7 repelling beads joined by 11 springs

Classical beads a to g move in three dimensions. Each of the springs ab, ae, bc, bd, be, bf, bg, cd, de, dg, ef has the energy r²/2, and each of the 21 pairs of beads adds 1/r, r being their distance. Springs can cross. Enclose the lowest energy E₀.

Bounds are rounded outwards (lower ones down, upper ones up), the best c down, and energies in other dimensions up. Unless stated otherwise, gaps come from the printed bounds, and shares of the gap are rounded so that they add up.

For any w > 0, 1/r ≥ m(w) − wr²/2 with m = (3/2)w^(1/3), and equality at w = 1/r³. Giving each pair a weight w leaves Σ m(w) plus a quadratic form in the positions, with the matrix Ω = L − L(w), where L is the springs' graph Laplacian and L(w) that of the weights. So Ω ⪰ 0 proves E₀ ≥ Σ m(w).

Equal weights. The degrees are 2, 6, 2, 4, 4, 2, 2, and det(λ − L) = λ(λ − 2)²(λ − 4)(λ − 7)(λ² − 7λ + 8). Its lowest nonzero root, 1.4384, must cover the eigenvalue 7w of L(w), so w = 0.2054 (rounded down) and E₀ ≥ 18.58.

Paths. There are 11, 10 pairs at graph distances D = 1, 2. Try w = c/D³. By Cauchy–Schwarz a pair's r² is at most D times the sum of r² along a shortest path, so it loads each spring there by c/D², shared equally among such paths. The loads, divided by c, are
ab bc bf bg: 1 + 3/4 = 1.75
de: 1 + 2/4 = 1.5
ae bd be cd dg ef: 1 + 1/4 = 1.25
Loads up to 1 keep Ω ⪰ 0, so c ≈ 0.5714. The unrounded c gives m ≈ 1.2447, 0.6224 and E₀ ≥ 19.91. Testing Ω directly allows c = 0.6741, for 21.04.

Free weights. E is convex in the Gram matrix of the beads, so its minimum in 6 dimensions is easy to find, and its unrounded distances give the best w, here rounded down.
pairs | D | r | w | m | r in 3D
ab bc bf bg | 1 | 1.276 | 0.481 | 1.1753 | 1.28
ae cd dg ef | 1 | 1.087 | 0.777 | 1.3790 | 1.08
bd be | 1 | 0.958 | 1.13 | 1.5624 | 0.96
de | 1 | 1.288 | 0.467 | 1.1638 | 1.29
ac ag cf fg | 2 | 2.251 | 0.0876 | 0.6662 | 1.99–2.56
ad ce df eg | 2 | 1.909 | 0.143 | 0.7844 | 1.93
af cg | 2 | 1.680 | 0.21 | 0.8916 | 1.61
Ω has the diagonal 0.214, 1.816, 0.214, 0.563, 0.563, 0.214, 0.214, and exact elimination finds only the positive pivots 0.214, 0.556, 0.009, 0.02, 0.008, 0.002. So E₀ ≥ 22.091. Weights of 14 digits (<0.01 s) give 22.108, and with the best of 150 descents in 3D,
22.108 ≤ E₀ ≤ 22.156.

Relative to the upper bound, the gap is 16% with equal weights, 10% with paths, 5.0% with the best c and 0.22% with free weights. The relaxed optimum spans 4 dimensions (numerically), with Σx² = 4.49, 1.41, 1.41, 0.583 along its principal axes. The trial has Σx² = 4.79, 2.59, 0.604. Of the gap, from unrounded values, 2.0% is the quadratic form Ω, and the tangents lose 98.0%, led by the rows of ac (89.8%) and af (6.6%). The best energies found in 1D (25.987) and in 2D (22.497) obey the same bound.